Ground-state bootstrap of a circuit of four Josephson junctions on three islands

Superconducting islands 1, 2 and 3 and the ground, 0, are joined by the junctions 1–0, 1–3 (flux phase π), 2–0 (area 0.5) and 3–0. A junction of the default area, 1, has capacitance C and Josephson energy 2, in units of e²/2C. A further capacitance 2C joins each of 1–2 and 2–3. H = 4nᵀc⁻¹n + V, where c is the capacitance matrix in units of C, nⱼ = −i ∂/∂φⱼ counts Cooper pairs, with no cut-off, and
  V = −2 cos φ₁ − cos φ₂ − 2 cos φ₃ + 2 cos(φ₁ − φ₃).
Bound the ground energy E₀ on both sides.

Bounds, including derived ones, are rounded outwards (lower ones down, upper ones up). Gaps and growth factors come from the printed numbers.

Here c = [4, −2, −1; −2, 4.5, −2; −1, −2, 4], so the charging energy is (112n₁² + 160n₁n₂ + 136n₁n₃ + 120n₂² + 160n₂n₃ + 112n₃²)/55. The ground state is invariant under (φ₁, φ₂, φ₃) → (−φ₁, −φ₂, −φ₃) and (φ₁, φ₃) → (φ₃, φ₁). For an angle θ, write i[H, θ] = 2κm with [θ, m] = i, and V′ = i[m, V]. The stationarity of m sin tθ is the recursion 2κt⟨m cos tθ m⟩ = ⟨V′ sin tθ⟩ − ½κt³⟨cos tθ⟩. For instance, at t = 1:
  θ = φ₁: κ = 112/55, m = (28n₁ + 20n₂ + 17n₃)/28, V′ = (28 sin φ₁ + 10 sin φ₂ + 17 sin φ₃ − 11 sin(φ₁ − φ₃))/14
    ⟨m cos θ m⟩ = (1540 − 1568⟨cos φ₁⟩ − 605⟨cos φ₃⟩ − 1540⟨cos 2φ₁⟩ − 550⟨cos(φ₁ + φ₂)⟩ − 935⟨cos(φ₁ + φ₃)⟩ + 935⟨cos(φ₁ − φ₃)⟩ + 550⟨cos(φ₁ − φ₂)⟩ + 605⟨cos(2φ₁ − φ₃)⟩)/6272
  θ = φ₁ − φ₃: κ = 1.6, m = 0.5n₁ − 0.5n₃, V′ = sin φ₁ − sin φ₃ − 2 sin(φ₁ − φ₃)
    ⟨m cos θ m⟩ = (−10 + 5⟨cos φ₁⟩ + 5⟨cos φ₃⟩ − 8⟨cos(φ₁ − φ₃)⟩ − 5⟨cos(2φ₁ − φ₃)⟩ − 5⟨cos(φ₁ − 2φ₃)⟩ + 10⟨cos(2φ₁ − 2φ₃)⟩)/32
  θ = φ₂: κ = 24/11, m = (2n₁ + 3n₂ + 2n₃)/3, V′ = (4 sin φ₁ + 3 sin φ₂ + 4 sin φ₃)/3
    ⟨m cos θ m⟩ = (33 − 72⟨cos φ₂⟩ − 44⟨cos(φ₁ + φ₂)⟩ + 44⟨cos(φ₁ − φ₂)⟩ − 33⟨cos 2φ₂⟩ − 44⟨cos(φ₂ + φ₃)⟩ + 44⟨cos(φ₂ − φ₃)⟩)/288

For a real periodic F, H is the local energy ε = (H exp F)/exp F plus a positive form in the operators ∂ⱼ − ∂ⱼF. Take
  F = 0.47 cos φ₁ + 0.25 cos φ₂ + 0.47 cos φ₃ − 0.48 cos(φ₁ − φ₃)
  ∂₁F = −0.47 sin φ₁ + 0.48 sin(φ₁ − φ₃)
  ∂₂F = −0.25 sin φ₂
  ∂₃F = −0.47 sin φ₃ − 0.48 sin(φ₁ − φ₃)
  ε = (−96571 − 118584 cos φ₁ − 62500 cos φ₂ − 118584 cos φ₃ + 30926 cos 2φ₁ + 23500 cos(φ₁ + φ₂) + 37553 cos(φ₁ + φ₃) + 131847 cos(φ₁ − φ₃) − 23500 cos(φ₁ − φ₂) + 9375 cos 2φ₂ + 23500 cos(φ₂ + φ₃) − 23500 cos(φ₂ − φ₃) + 30926 cos 2φ₃ − 24816 cos(2φ₁ − φ₃) − 24816 cos(φ₁ − 2φ₃) + 25344 cos(2φ₁ − 2φ₃))/137500
A sum of squares proves ε ≥ −2.15, so E₀ ≥ −2.15.

At level L, an operator O combines products of up to L of V's exponentials, and of up to L − 1 with one nⱼ. Every state has ⟨O†O⟩ ≥ 0, and the ground state is stationary and has ⟨O†[H, O]⟩ ≥ 0 too. The least and greatest ⟨H⟩ that they allow bound E₀, by exactly checked semidefinite duals. The gap is from the lower bound to the best trial energy, relative to the energy gained from V, −E₀ ≈ 1.56.

L | operators | lower, from ⟨O†O⟩ alone | lower | upper | gap | seconds
1 | 12 | −2.09 | −1.83 | none | 0.18 | 0.08
2 | 62 | −1.589 | −1.5650 | 0.74 | 0.0064 | 2

Trial states give E₀ ≤ −1.14 (a product state) and E₀ ≤ −1.5550 (all |nⱼ| ≤ 9). With constraints left out at level 2:

restriction | lower | distance from the best trial energy grows by
no exponential multiplies an nⱼ | −1.606 | ×5.1
only multiples of one term's angle | −1.584 | ×2.9
no product of two exponentials | −1.613 | ×5.8
no new operator uses φ₁ or φ₃ | −1.67 | ×12
no new operator uses φ₂ | −1.621 | ×6.6

The constraints bound other means too. The last two columns are uncertified.

mean of | certified at level 2, with ⟨H⟩ ≤ the trial energy | an optimum of ⟨O†O⟩ ≥ 0 at level 1 | product state
cos φ₁ | [0.262, 0.326] | 0.36 | 0.44
cos(φ₁ − φ₃) | [−0.41, −0.28] | −0.39 | 0.20
cos φ₂ | [0.401, 0.495] | 0.56 | 0.39
n₁² | [0.197, 0.247] | 0.21 | 0.11
n₁n₂ | [−0.035, −0.011] | −0.043 | 0 within 10⁻⁴

O = −0.7 sin φ₁ + 0.7 sin φ₃ − sin(φ₁ − φ₃) has zero mean, ⟨O[H, O]⟩ ≤ 2.128 and ⟨O²⟩ ≥ 1.811, so E₁ − E₀ ≤ 1.176 (diagonalization gives 0.747). With a flux phase of 0 on junction 1–3 instead, level 2 and a trial state put E₀ in [−3.237, −3.219], lower by at least 1.65. The harmonic approximation min V + ½Σω, with min V ≈ −4 and ω ≈ 1.09, 2.19, 3.12, gives −0.8, which is provably too high.